Building the Kantorovich potential of four electrons on 12 sites of a kagome lattice

A finite lattice model has four electrons, at most one per site. Along two unit vectors at 60°, the sites are A (4,0), B (2,1), C (4,1), D (1,2), E (2,2), F (3,2), G (4,2), H (2,3), J (0,4), K (1,4), L (2,4), M (3,4):

      A
   B   C
  D E F G
     H
  J K L M

The Coulomb pair energy 60/r is rounded to w = 60, 35, 30, 23, 20, 17, 17, 15 at squared distances r² = 1, 3, 4, 7, 9, 12, 13, 16. The mean occupations are ρ = A 0.3, B 0.3, C 0.4, D 0.2, E 0.2, F 0.5, G 0.5, H 0.4, J 0.5, K 0.2, L 0.4, M 0.1. A plan is a mixture of configurations (lists of occupied sites) with these means, and V is the least mean repulsion of any plan. No quantum state with these occupations has less.

The pair energies are
   B  C  D  E  F  G  H  J  K  L  M
A 35 60 23 30 35 30 23 15 17 17 17
B    30 60 60 35 23 30 23 23 20 17
C       23 35 60 60 30 17 20 23 23
D          60 30 20 35 35 30 23 17
E             60 30 60 30 35 30 23
F                60 60 23 30 35 30
G                   35 17 23 30 35
H                      35 60 60 35
J                         60 30 20
K                            60 30
L                               60

Given any potential u on the sites, call a configuration's repulsion minus its sum of u its net energy. If c is the lowest of the 495 net energies, averaging gives V ≥ c + Σ u_i ρ_i. Start from u = 0. The lowest configurations are ABJM, ADJM, so V ≥ c = 35 + 15 + 17 + 23 + 17 + 20 = 127.

If every lowest configuration has at most k electrons in a set S, but ρ(S) > k, raising u on S by δ gains δ(ρ(S) − k), until a fuller configuration ties. Each step scans many sets for an S with a large gain. It lists the configurations that are lowest, then one that ties with them soonest and its present net energy.
1. S = FHL has ρ = 1.3 but gets none from ABJM, ADJM. AGJL has 1 there, at 139, so δ = 12. Now u = (0, 0, 0, 0, 0, 12, 0, 12, 0, 0, 12, 0), c = 127, V ≥ 142.6.
2. S = CEFGHK has ρ = 2.2 but gets at most 1 from ABJM, ADJM, AGJL. ADGK has 2 there, at 143, so δ = 16. Now u = (0, 0, 16, 0, 16, 28, 16, 28, 0, 16, 12, 0), c = 111, V ≥ 161.8.
3. S = CFG has ρ = 1.4 but gets 1 from ADGK, AGHJ, AGJL, BCKM, CDKM. CDGK has 2 there, at 176 − 16 − 16 − 16 = 128, so δ = 17. Now u = (0, 0, 33, 0, 16, 45, 33, 28, 0, 16, 12, 0), c = 94, V ≥ 168.6.
4. S = BDEFHL has ρ = 2 but gets 1 from ADGK, AGHJ, AGJL, BCKM, CDGK, CDKM. ADGL has 2 there, at 143 − 33 − 12 = 98, so δ = 4. Now u = (0, 4, 33, 4, 20, 49, 33, 32, 0, 16, 16, 0), c = 90, V ≥ 172.6.
5. S = EFH has ρ = 1.1 but gets at most 1 from ADGK, ADGL, AFJL, AGHJ, AGJL, BCJL, BCKM, BGJL, CDGK, CDKM, CFJL. AFHJ has 2 there, at 191 − 49 − 32 = 110, so δ = 20. Now u = (0, 4, 33, 4, 40, 69, 33, 52, 0, 16, 16, 0), c = 70, V ≥ 174.6.
6. S = BEHL has ρ = 1.3 but gets 1 from AFHJ, AFJL, AGHJ, CFJL. BGHJ has 2 there, at 163 − 4 − 33 − 52 = 74, so δ = 4. Now u = (0, 8, 33, 4, 44, 69, 33, 56, 0, 16, 20, 0), c = 66, V ≥ 175.8.
7. S = DEKM has ρ = 0.7 but gets none from AFHJ, AFJL, AGHJ, BGHJ, CFJL. BCHM has 1 there, at 165 − 8 − 33 − 56 = 68, so δ = 2. Now u = (0, 8, 33, 6, 46, 69, 33, 56, 0, 18, 20, 2), c = 66, V ≥ 177.2.
8. S = EFGHLM has ρ = 2.1 but gets 2 from AFHJ, AFJL, AGHJ, BCHM, BFGK, BGHJ, CDFL, CDHM, CEJL, CFJL. AEGL has 3 there, at 167 − 46 − 33 − 20 = 68, so δ = 2. Now u = (0, 8, 33, 6, 48, 71, 35, 58, 0, 18, 22, 4), c = 62, V ≥ 177.4.

The lowest configurations can now be mixed into ρ, and such a plan attains the bound:
probability | configuration | repulsion | sum of u
0.2 | AGHJ | 30 + 23 + 15 + 35 + 17 + 35 = 155 | 93
0.2 | BFGK | 35 + 23 + 23 + 60 + 30 + 23 = 194 | 132
0.2 | CDFL | 23 + 60 + 23 + 30 + 23 + 35 = 194 | 132
0.1 | AFHJ | 35 + 23 + 15 + 60 + 23 + 35 = 191 | 129
0.1 | BCHM | 30 + 30 + 17 + 30 + 23 + 35 = 165 | 103
0.1 | CEJL | 35 + 17 + 23 + 30 + 30 + 30 = 165 | 103
0.1 | EGJL | 30 + 30 + 30 + 17 + 30 + 30 = 167 | 105
Hence V = 0.2·155 + 0.2·194 + 0.2·194 + 0.1·191 + 0.1·165 + 0.1·165 + 0.1·167 = 177.4, which is 75.63 below the mean field, Σ_{i<j} w_ij ρ_i ρ_j = 253.03. Relative to that 75.63, the gap was 67% initially, 21% after step 2, 6.3% after step 4, 2.1% after step 6 and 0.26% after step 7.